Ground-state positivity for a multi-spin Ising model in a transverse field on a pentagon

Each site has a spin ½ with Pauli matrices X, Y, Z, and a string is a product of these. Without a trial state, bound ⟨O⟩ from below in every ground state, for
  (a) H = Z₁Z₄Z₅ + Z₁Z₂Z₃ + Z₃Z₄Z₅ + Z₂Z₃Z₄ + Z₁Z₂Z₅ − 2X₁ − 2X₂ − 2X₃ − 2X₄ − 2X₅
    O = X₅
  (b) H = −2Z₁Z₄Z₅ − 2Z₁Z₂Z₃ − 2Z₃Z₄Z₅ − 2Z₂Z₃Z₄ − 2Z₁Z₂Z₅ − 5X₁ − 5X₂ − 5X₃ − 5X₄ − 5X₅
    O = X₄
  (c) H = −Z₁Z₄Z₅ − Z₁Z₂Z₃ − Z₃Z₄Z₅ − Z₂Z₃Z₄ − Z₁Z₂Z₅ − 3X₁ − 3X₂ − 3X₃ − 3X₄ − 3X₅
    O = X₅

Lower bounds are rounded down. Percentages come from the rounded numbers as printed.

(a) No operator A can lower a ground state's energy E₀, so ⟨A†[H, A]⟩ = ⟨A†(H − E₀)A⟩ ≥ 0. Write Re for the Hermitian part. Squares have nonnegative means in any state. Take
  A₁ = 2Z₅ − iY₅
    [H, A₁] = −2Z₁Z₄X₅ − 2Z₃Z₄X₅ − 2Z₁Z₂X₅ + 8iY₅ − 4Z₅
    Re(A₁†[H, A₁]) = −16 − 2Z₁Z₄Z₅ − 2Z₃Z₄Z₅ − 2Z₁Z₂Z₅ + 20X₅
  A₂ = 3 + 2Z₃Z₄Z₅ + Z₁Z₂Z₅ − 2iZ₃Z₄Y₅ + iZ₁Z₂Y₅
    A₂†A₂ = 19 + 12Z₃Z₄Z₅ + 6Z₁Z₂Z₅ − 6X₅
Let W = 15Re(A₁†[H, A₁]) + 2A₂†A₂, and compare it with O term by term:
operator | coefficient in W | in 288·O
X₅ | 15·20 + 2·(−6) = 288 | 288
Z₁Z₄Z₅ | 15·(−2) = −30 | 0
Z₃Z₄Z₅ | 15·(−2) + 2·12 = −6 | 0
Z₁Z₂Z₅ | 15·(−2) + 2·6 = −18 | 0
1 | 15·(−16) + 2·19 = −202 | 0
So 288·O = W + 202 + 30Z₁Z₄Z₅ + 6Z₃Z₄Z₅ + 18Z₁Z₂Z₅. As ⟨W⟩ ≥ 0 and no string's mean exceeds 1 in size, ⟨O⟩ ≥ (202 − 30 − 6 − 18)/288 = 37/72 ≥ 0.5138.

Numerically (uncertified) the mean is 0.953, of which the bound proves 54%.

(b) Take
  A₁ = 3Z₄ − 2iY₄
    [H, A₁] = 8Z₁X₄Z₅ + 8Z₃X₄Z₅ + 8Z₂Z₃X₄ + 30iY₄ − 20Z₄
    Re(A₁†[H, A₁]) = −120 + 16Z₁Z₄Z₅ + 16Z₃Z₄Z₅ + 16Z₂Z₃Z₄ + 130X₄
  A₂ = 8Z₄ − 5iY₄ − 2Z₁Z₅ − 2Z₃Z₅ − 2Z₂Z₃
    A₂†A₂ = 101 − 80X₄ − 32Z₁Z₄Z₅ − 32Z₃Z₄Z₅ − 32Z₂Z₃Z₄ + 8Z₁Z₃ + 8Z₁Z₂Z₃Z₅ + 8Z₂Z₅
Let W = 2Re(A₁†[H, A₁]) + A₂†A₂:
operator | in W | in 180·O
X₄ | 2·130 − 80 = 180 | 180
Z₁Z₄Z₅ | 2·16 − 32 = 0 | 0
Z₃Z₄Z₅ | 2·16 − 32 = 0 | 0
Z₂Z₃Z₄ | 2·16 − 32 = 0 | 0
Z₁Z₃ | 8 | 0
Z₁Z₂Z₃Z₅ | 8 | 0
Z₂Z₅ | 8 | 0
1 | 2·(−120) + 101 = −139 | 0
So 180·O = W + 139 − 8Z₁Z₃ − 8Z₁Z₂Z₃Z₅ − 8Z₂Z₅. Thus ⟨O⟩ ≥ (139 − 8 − 8 − 8)/180 = 23/36 ≥ 0.6388.

Numerically the mean is 0.972, of which the bound proves 66%.

(c) Take
  A₁ = Y₅ + 2iZ₅
    [H, A₁] = 2iZ₁Z₄X₅ + 2iZ₃Z₄X₅ + 2iZ₁Z₂X₅ − 6iZ₅ − 12Y₅
    Re(A₁†[H, A₁]) = −24 + 2Z₁Z₄Z₅ + 2Z₃Z₄Z₅ + 2Z₁Z₂Z₅ + 30X₅
Let W = Re(A₁†[H, A₁]):
operator | in W | in 30·O
X₅ | 30 | 30
Z₁Z₄Z₅ | 2 | 0
Z₃Z₄Z₅ | 2 | 0
Z₁Z₂Z₅ | 2 | 0
1 | −24 | 0
So 30·O = W + 24 − 2Z₁Z₄Z₅ − 2Z₃Z₄Z₅ − 2Z₁Z₂Z₅. Thus ⟨O⟩ ≥ (24 − 2 − 2 − 2)/30 = 3/5 = 0.6.

Numerically the mean is 0.981, of which the bound proves 61%.